Casimir bounds for Cu₄Ni as a centred tetrahedron

Sites 1, 2, 3, 4 are Cu²⁺ (s = 1/2); site 5 is Ni²⁺ (s = 1). H = Σ J Sᵢ·Sⱼ over 10 bonds (model values, cm⁻¹):
J = 60 on 1–5, 2–5, 3–5, 4–5
J = 10 on 1–2, 1–3, 1–4, 2–3, 2–4, 3–4
Bound E₀, the lowest of its 48 energies, by splitting H into solvable pieces.

Bounds are rounded outwards (lower ones down, upper ones up). Gaps come from the printed bounds.

If H is a sum of pieces, E₀ is at least the sum of their lowest eigenvalues. S(A) sums the spins on the sites A, so S(A)² = Σ s(s+1) + 2Σ Sᵢ·Sⱼ. Two such spins of sizes a and b, coupled to c (written a ⊗ b → c), have S(A)·S(B) = [c(c+1) − a(a+1) − b(b+1)]/2. Images are under the 24 symmetries generated by (3 4), (1 2) and (2 3).

Minimizing each bond, E₀ ≥ −6×10×(1/2)×(1/2 + 1) − 4×60×(1/2)×(1 + 1) = −285. That would need S₁·S(2,3,4,5) = −3×0.75 − 1 = −3.25, below its minimum −1.75.

A star is a site with some of its neighbours. A linear program shares the couplings among stars:
  5 S₁·S(2,3,4,5) ≥ −5×(1/2)×(5/2 + 1) = −8.75; likewise S₂·S(1,3,4,5), S₃·S(1,2,4,5) and S₄·S(1,2,3,5)
  55 S₅·S(1,2,3,4) ≥ −55×1×(2 + 1) = −165
Pairs in several pieces get their full J: 2×5 = 10 on 1–2; 55 + 5 = 60 on 1–5 (and pairs equivalent by symmetry). So E₀ ≥ −4×8.75 − 165 = −200. No weights do better: ⟨Sᵢ·Sⱼ⟩ = −1/3 on 1–2, 1–3, 1–4, 2–3, 2–4, 3–4; −0.75 on 1–5, 2–5, 3–5, 4–5 obeys all such inequalities at this energy. But it makes S(1…5)² = 5 + 2×(−6×1/3 − 4×0.75) = −5, below its minimum 0.

Adding cliques:
  45 S₅·S(1,2,3,4) ≥ −45×1×(2 + 1) = −135
  2.5 S(1,2,3,5)² ≥ 2.5×(1/2)×(3/2) = 1.875; likewise S(1,2,4,5)², S(1,3,4,5)² and S(2,3,4,5)²
Pairs in several pieces get their full J: 2×5 = 10 on 1–2; 45 + 3×5 = 60 on 1–5 (and pairs equivalent by symmetry). Subtract the squares' s(s+1) terms, 10×2 + 30×0.75 = 42.5. So E₀ ≥ −135 + 4×1.875 − 42.5 = −170. Bicliques such as S(1,2)·S(3,4,5) gain nothing.

S(A)², S(B)² and S(A)·S(B) commute, so mixed pieces are solvable too, bonded or not:
  60 S₅·S(1,2,3,4) + 5 S(1,2,3,4)² is least at 1 ⊗ 2 → 1: 60×(−3) + 5×6 = −150
Subtract the squares' s(s+1) terms, 20×0.75 = 15. So E₀ ≥ −150 − 15 = −165.

Any state's mean energy bounds E₀ from above. A collinear state with 5 down frustrates 1–2, 1–3, 1–4, 2–3, 2–4, 3–4 and gives −4×30 + 6×2.5 = −105. In a coupled state Sᵢ acts as gᵢS(A) (projection theorem), with g = 1 at first. Joining A to B adds the energy K times the product S(A)·S(B), where K = Σ J gᵢgⱼ over the bonds between them:
  Align S(1,2,3,4) to 2: g = 1/4, inner bonds 6×10×0.25 = 15.
  S(1,2,3,4) with S₅, 2 ⊗ 1 → 1: product (2 − 6 − 2)/2 = −3, K = 4×60×(1/4) = 60, energy −180.
So E₀ ≤ 15 − 180 = −165, with S = 1.

method | certified E₀ | relative gap to −165.00
10 bonds | ≥ −285.00 | 73%
+ 55 stars | ≥ −200.00 | 21%
+ 16 cliques | ≥ −170.00 | 3.0%
+ 25 bicliques | ≥ −170.00 | 3.0%
1 piece as above | ≥ −165.00 | 0
SDP, ⟨O†O⟩ ≥ 0 for O linear in the spins (2 moments, <0.1 s) | ≥ −248.94 | 51%
SDP, O quadratic (5 moments, <0.1 s) | ≥ −165.0001 | <0.001%
collinear | ≤ −105.00 | 36%
coupled | ≤ −165.00 | 0

The bounds meet: E₀ = −165 cm⁻¹ exactly, and the coupled state minimizes every piece of the last split at once.